First stop band for sound in a laminate of four layers

Longitudinal waves cross an infinite laminate of period 1, obeying −(p u′)′ = λ w u with λ = (2πν)². Its layers have thicknesses d = 0.4, 0.3, 0.2 and 0.1, moduli p = 2, 5, 20 and 2, and densities w = 3, 5, 2 and 1.5. Bound the frequencies ν₁ and ν₂ at the edges of the first gap.

Bounds are rounded outwards (lower ones down, upper ones up). Percentages come from the printed numbers, and those after “at least” are rounded down.

The edges are the two lowest antiperiodic eigenvalues λⱼ = 1/xⱼ, and by Hadamard's theorem the period's transfer matrix has (2 + tr T)/4 = Π(1 − λxⱼ). A layer with r = d/p, m = wd and φ² = λrm multiplies (u, pu′) by [[cos φ, r sin φ/φ], [−λm sin φ/φ, cos φ]]. The running product T is a power series with exact rational coefficients, shown here cut short and rounded:

through layer | r | m | T₁₁ | T₁₂ | T₂₁ | T₂₂
1 | 0.2 | 1.2 | 1 − 0.12λ + 0.0024λ² | 0.2 − 0.008λ | −1.2λ + 0.048λ² | 1 − 0.12λ + 0.0024λ²
2 | 0.06 | 1.5 | 1 − 0.237λ + 0.0120975λ² | 0.26 − 0.0251λ | −2.7λ + 0.3045λ² | 1 − 0.465λ + 0.0246375λ²
3 | 0.01 | 0.4 | 1 − 0.266λ + 0.015635λ² | 0.27 − 0.030277λ | −3.1λ + 0.40497λ² | 1 − 0.571λ + 0.0356775λ²
4 | 0.05 | 0.15 | 1 − 0.42475λ + 0.037077λ² | 0.32 − 0.059902λ | −3.25λ + 0.45668λ² | 1 − 0.61525λ + 0.042413λ²

The full, unrounded product has
(2 + tr T)/4 ≈ 1 − 0.26 λ + 0.01987258 λ² − 0.0005985890 λ³ + 9.595024×10⁻⁶ λ⁴ − 9.524581×10⁻⁸ λ⁵ + …

The xⱼ are the Green's operator's eigenvalues, all positive, and Newton's identities give its traces sₙ = Σ xⱼⁿ:
s₁ = Σr Σm/4 = 0.32×3.25/4 = 0.26
s₂ ≈ 0.26 s₁ − 0.01987258 × 2 ≈ 0.02785484
s₃ ≈ 0.26 s₂ − 0.01987258 s₁ + 0.0005985890 × 3 ≈ 0.003871155
s₄ ≈ 0.26 s₃ − 0.01987258 s₂ + 0.0005985890 s₁ − 9.595024×10⁻⁶ × 4 ≈ 0.0005702058
s₅ ≈ 0.26 s₄ − 0.01987258 s₃ + 0.0005985890 s₂ − 9.595024×10⁻⁶ s₁ + 9.524581×10⁻⁸ × 5 ≈ 8.597879×10⁻⁵

Since x₁ ≤ s₁, ν₁ ≥ 0.312 (Lyapunov, Krein). The ratio sₙ/sₙ₋₁ bounds x₁ from below, being a weighted mean of the xⱼ. Likewise the roots of (s₃ − xs₂)(s₅ − xs₄) = (s₄ − xs₃)² are Ritz values, and bound x₁ and x₂ from below. From these s₂ to s₅, x² − 0.209074x + 0.00858559 ≈ 0, so x₁ ≥ 0.15293 and x₂ ≥ 0.0561. Each leaves less of s₅ for the other: x₁⁵ + x₂⁵ ≤ s₅, with x₂ ≤ x₁, gives x₁ ≤ 0.15358 and x₂ ≤ 0.0748. The exact traces confirm all four. Without rounding, in terms of ν = 1/(2π√x), and ending at other traces, against a true gap of about 0.22382 (uncertified, from the roots of 2 + tr T):

last trace | ν₁ | ν₂ | share of the gap proved
1 | ≥ 0.312 | ≥ 0.441 | none
2 | [0.389, 0.487] | ≥ 0.463 | none
3 | [0.401, 0.427] | ≥ 0.489 | 27.7%
4 | [0.4049, 0.4121] | [0.522, 0.986] | 49.1%
5 | [0.40612, 0.40698] | [0.582, 0.672] | 78.2%
6 | [0.406346, 0.406411] | [0.618, 0.637] | 94.5%
7 | [0.4063648, 0.4063693] | [0.6280, 0.6313] | 99.0%
8 | [0.4063661, 0.4063665] | [0.62982, 0.63037] | 99.8%
9 | [0.4063662, 0.4063663] | [0.630126, 0.630219] | 99.97%

Nine traces take 33 ms and forbid 0.4063663 < ν < 0.630126, a band 43% as wide as its central frequency. By their upper bounds, the two edges supply at least 58% and 24% of s₁, and 93% and 6.7% of s₃. The travel time is Σ√(rm) ≈ 0.490 + 0.300 + 0.0632 + 0.0866, so Bragg's condition gives ν ≈ 0.532, inside the gap.